Is the CCSD density matrix that of any state? Thionyl chloride (SOCl₂) with S–Cl1 at 2.5 Å, (4e, 4o)

The model geometry is Cs, with these bond lengths in Å: each S–Cl 2.12; S–O 1.45. Angles: Cl1–S–Cl2 97°, Cl1–S–O 108°. From there S–Cl1 is set to 2.5 Å, the pieces moving rigidly. H is the Coulomb Hamiltonian of 4 electrons in the 4 natural orbitals of a singlet CASSCF/cc-pVDZ solution, with 27 inner orbitals kept full. This finite model is defined by its integrals in double precision, and its lower bounds say nothing about the continuum.

Orbitals (main atomic weights):
1: mixed; O 2p 73%, S 3p 18%
2: π(S–O); O 2p 75%, Cl1 3p 11%
3: π*(S–O); S 3p 39%, O 2p 22%, non-valence 17%
4: σ*(S–Cl2, S–O); S 3p 32%, O 2p 21%, S 3s 11%, non-valence 21%

The determinant Φ with occupations |2200⟩ lies at −1391.2878 hartree. E is H's lowest singlet eigenvalue, in millihartree (mEh) from there, and −E will be called the correlation energy. Which positivity conditions do the CCSD moments break, and does that take the CCSD energy below E?

Energy bounds are rounded outwards (lower ones down, upper ones up), and the Hartree–Fock, MP2, CCSD and CCSD(T) energies towards E. The bounds' gaps, and the percentages that follow, come from the printed numbers.

⟨H⟩ is linear in the one- and two-electron density matrices (the moments), so its minimum under conditions that every state obeys is a lower bound, here certified in interval arithmetic. The minimizing moments are called the optimum. With annihilators a, occupations n = a†a and their total N, ⟨B†B⟩ ≥ 0 for any linear combination B of monomials aa (D), a†a† (Q) or a†a (G). For aaa (T1) or a†aa (T2), the three-electron terms cancel in ⟨B†B + BB†⟩ ≥ 0. The moments are spin-invariant, and obey the sum rules ⟨X(N − 4)⟩ = ⟨XS_z⟩ = 0 for X = 1 or a†a.

Full CI (20 singlet functions) gives a state Ψ with the leading weights |2200⟩ 0.957, |2020⟩ 0.019, |1111⟩ 0.015, |0202⟩ 0.0074, |0022⟩ 0.00059, |2002⟩ 0.00022. Ψ proves E ≤ −71.246 and is numerically exact, so a lower bound's gap to that is its own slack. MP2, CCSD (iterated from the CISD amplitudes) and CCSD(T) are floating-point values for the same H, on the restricted Hartree–Fock solution that Φ relaxes to. Its HOMO–LUMO gap is 0.79 hartree. In mEh from Φ, it lies at −0.321, MP2 at −61.920, CCSD at −70.520 and CCSD(T) at −70.866.

The CCSD moments are symmetrized matrix elements between its left (Λ) and right states. They obey the sum rules and give its energy, but since the two states differ, squares need not be positive. Like the optima, they are uncertified. In this selection, n with no arrow counts both spins, and S is an orbital's spin.
rounded mean of | Ψ | CCSD | DQG+T1+T2 | DQG
n₁ | 1.968 | 1.969 | 1.967 | 1.966
n₂ | 1.945 | 1.947 | 1.945 | 1.941
n₃ | 0.055 | 0.053 | 0.055 | 0.059
n₄ | 0.032 | 0.031 | 0.033 | 0.034
a†₃↑a†₃↓a₂↓a₂↑ | −0.137 | −0.135 | −0.136 | −0.144
a†₄↑a†₄↓a₁↓a₁↑ | −0.088 | −0.087 | −0.089 | −0.094
a†₄↑a†₄↓a₂↓a₂↑ | −0.015 | −0.015 | −0.014 | −0.012
S₁·S₄ | −0.010 | −0.010 | −0.010 | −0.011
S₂·S₃ | −0.010 | −0.010 | −0.010 | −0.010

An eigenvalue is the least value of a condition's mean square over B with coefficients of norm 1. For the CCSD moments:
condition | eigenvalue | its operator B
D | −0.00010 | 0.75 a₄↓a₄↑ − 0.64 a₃↓a₃↑ + …
Q | −0.00010 | 0.79 a†₁↑a†₁↓ − 0.59 a†₂↑a†₂↓ + …
G | −0.00010 | 0.81 a†₁↑a₄↓ − 0.57 a†₂↑a₃↓ + 0.10 a†₁↑a₃↓ + …
T1 | above −10⁻⁵ | –
T2 | −0.00016 | 0.47 n₃↓a₂↑ + 0.44 a†₄↑a₃↑a₁↑ + 0.42 n₃↑a₂↑ + 0.34 n₄↑a₂↑ + 0.33 n₄↓a₂↑ + …

CCSD violates D, for example on orbitals 1 [mixed], 3 [π*(S–O)] and 4 [σ*(S–Cl2, S–O)]. Take B₁ = a₁↓a₁↑, B₂ = a₃↓a₃↑ and B₃ = a₄↓a₄↑.
rounded mean of | Ψ | CCSD
B₁†B₁ = n₁↑n₁↓ | 0.97646 | 0.97710
B₂†B₂ = n₃↑n₃↓ | 0.01984 | 0.01898
B₃†B₃ = n₄↑n₄↓ | 0.00825 | 0.00789
B₁†B₂ = a†₁↑a†₁↓a₃↓a₃↑ | −0.01338 | −0.01343
B₁†B₃ = a†₁↑a†₁↓a₄↓a₄↑ | −0.08757 | −0.08707
B₂†B₃ = a†₃↑a†₃↓a₄↓a₄↑ | 0.00320 | 0.00325
For B = B₁ − B₂ + 11B₃, the last column gives ⟨B†B⟩ = 0.97710 + 0.01898 + 121×0.00789 + 2×0.01343 − 22×0.08707 − 22×0.00325 = −0.00941, against 0.02437 in Ψ.

CCSD violates Q, for example on orbitals 1 [mixed], 2 [π(S–O)] and 4 [σ*(S–Cl2, S–O)]. Take B₁ = a†₄↑a†₄↓, B₂ = a†₂↑a†₂↓ and B₃ = a†₁↑a†₁↓.
rounded mean of | Ψ | CCSD
B₁†B₁ = (1−n₄↑)(1−n₄↓) = 1 − n₄↑ − n₄↓ + n₄↑n₄↓ | 0.97642 | 0.97705
B₂†B₂ = (1−n₂↑)(1−n₂↓) = 1 − n₂↑ − n₂↓ + n₂↑n₂↓ | 0.01989 | 0.01902
B₃†B₃ = (1−n₁↑)(1−n₁↓) = 1 − n₁↑ − n₁↓ + n₁↑n₁↓ | 0.00820 | 0.00785
B₁†B₂ = a₄↓a₄↑a†₂↑a†₂↓ = a†₂↑a†₂↓a₄↓a₄↑ | −0.01493 | −0.01491
B₁†B₃ = a₄↓a₄↑a†₁↑a†₁↓ = a†₁↑a†₁↓a₄↓a₄↑ | −0.08757 | −0.08707
B₂†B₃ = a₂↓a₂↑a†₁↑a†₁↓ = a†₁↑a†₁↓a₂↓a₂↑ | 0.00312 | 0.00318
For B = B₁ − B₂ + 11B₃, the last column gives ⟨B†B⟩ = 0.97705 + 0.01902 + 121×0.00785 + 2×0.01491 − 22×0.08707 − 22×0.00318 = −0.00976, against 0.02319 in Ψ.

CCSD violates G, for example on orbitals 1 [mixed], 2 [π(S–O)], 3 [π*(S–O)] and 4 [σ*(S–Cl2, S–O)]. Take B₁ = a†₄↑a₁↓, B₂ = a†₂↑a₃↓ and B₃ = a†₁↑a₄↓.
rounded mean of | Ψ | CCSD
B₁†B₁ = n₁↓(1−n₄↑) = n₁↓ − n₁↓n₄↑ | 0.97663 | 0.97727
B₂†B₂ = (1−n₂↑)n₃↓ = n₃↓ − n₂↑n₃↓ | 0.02005 | 0.01920
B₃†B₃ = (1−n₁↑)n₄↓ = n₄↓ − n₁↑n₄↓ | 0.00841 | 0.00807
B₁†B₂ = a†₁↓a₄↑a†₂↑a₃↓ = −a†₁↓a†₂↑a₄↑a₃↓ | 0.01963 | 0.01986
B₁†B₃ = a†₁↓a₄↑a†₁↑a₄↓ = −a†₁↑a†₁↓a₄↓a₄↑ | 0.08757 | 0.08707
B₂†B₃ = a†₃↓a₂↑a†₁↑a₄↓ = −a†₁↑a†₃↓a₄↓a₂↑ | 0.00438 | 0.00451
For B = B₁ + 2B₂ − 12B₃, the last column gives ⟨B†B⟩ = 0.97727 + 4×0.01920 + 144×0.00807 + 4×0.01986 − 24×0.08707 − 48×0.00451 = −0.01057, against 0.03447 in Ψ.

The lower bounds L are:
conditions | L | gap over −E | seconds
DQ | −246.562 | 246% | 0.02
DQG | −72.957 | 2.4% | 0.04
DQG+T1 | −72.382 | 1.6% | 0.05
DQG+T1+T2 | −71.493 | 0.35% | 0.1
Each comes with an identity ⟨H⟩ − L = a sum of squares, which holds for any moments that obey the sum rules. Split by condition, the certificates found give, in mEh:
certificate | moments | D | Q | G | T1 | T2 | rounding | ⟨H⟩ − L
DQ | Ψ | 91.858 | 83.457 | – | – | – | 0.001 | 175.316
DQ | CCSD | 92.210 | 83.832 | – | – | – | 0.000 | 176.042
DQG | Ψ | 0.041 | 0.042 | 1.626 | – | – | 0.002 | 1.711
DQG | CCSD | 0.016 | 0.033 | 2.388 | – | – | 0.000 | 2.437
DQG+T1 | Ψ | 0.164 | 0.116 | 0.845 | 0.011 | – | 0.000 | 1.136
DQG+T1 | CCSD | −0.008 | −0.005 | 1.857 | 0.018 | – | 0.000 | 1.862
DQG+T1+T2 | Ψ | 0.000 | 0.000 | 0.177 | 0.001 | 0.068 | 0.001 | 0.247
DQG+T1+T2 | CCSD | 0.000 | 0.000 | 0.450 | 0.008 | 0.515 | 0.000 | 0.973

CCSD is at least 0.726 mEh above E (about 1.0% of −E), although no state has its moments. CCSD(T) is at least 0.380 mEh above E (about 0.53% of −E). MP2 is at least 9.326 mEh above E (about 13% of −E).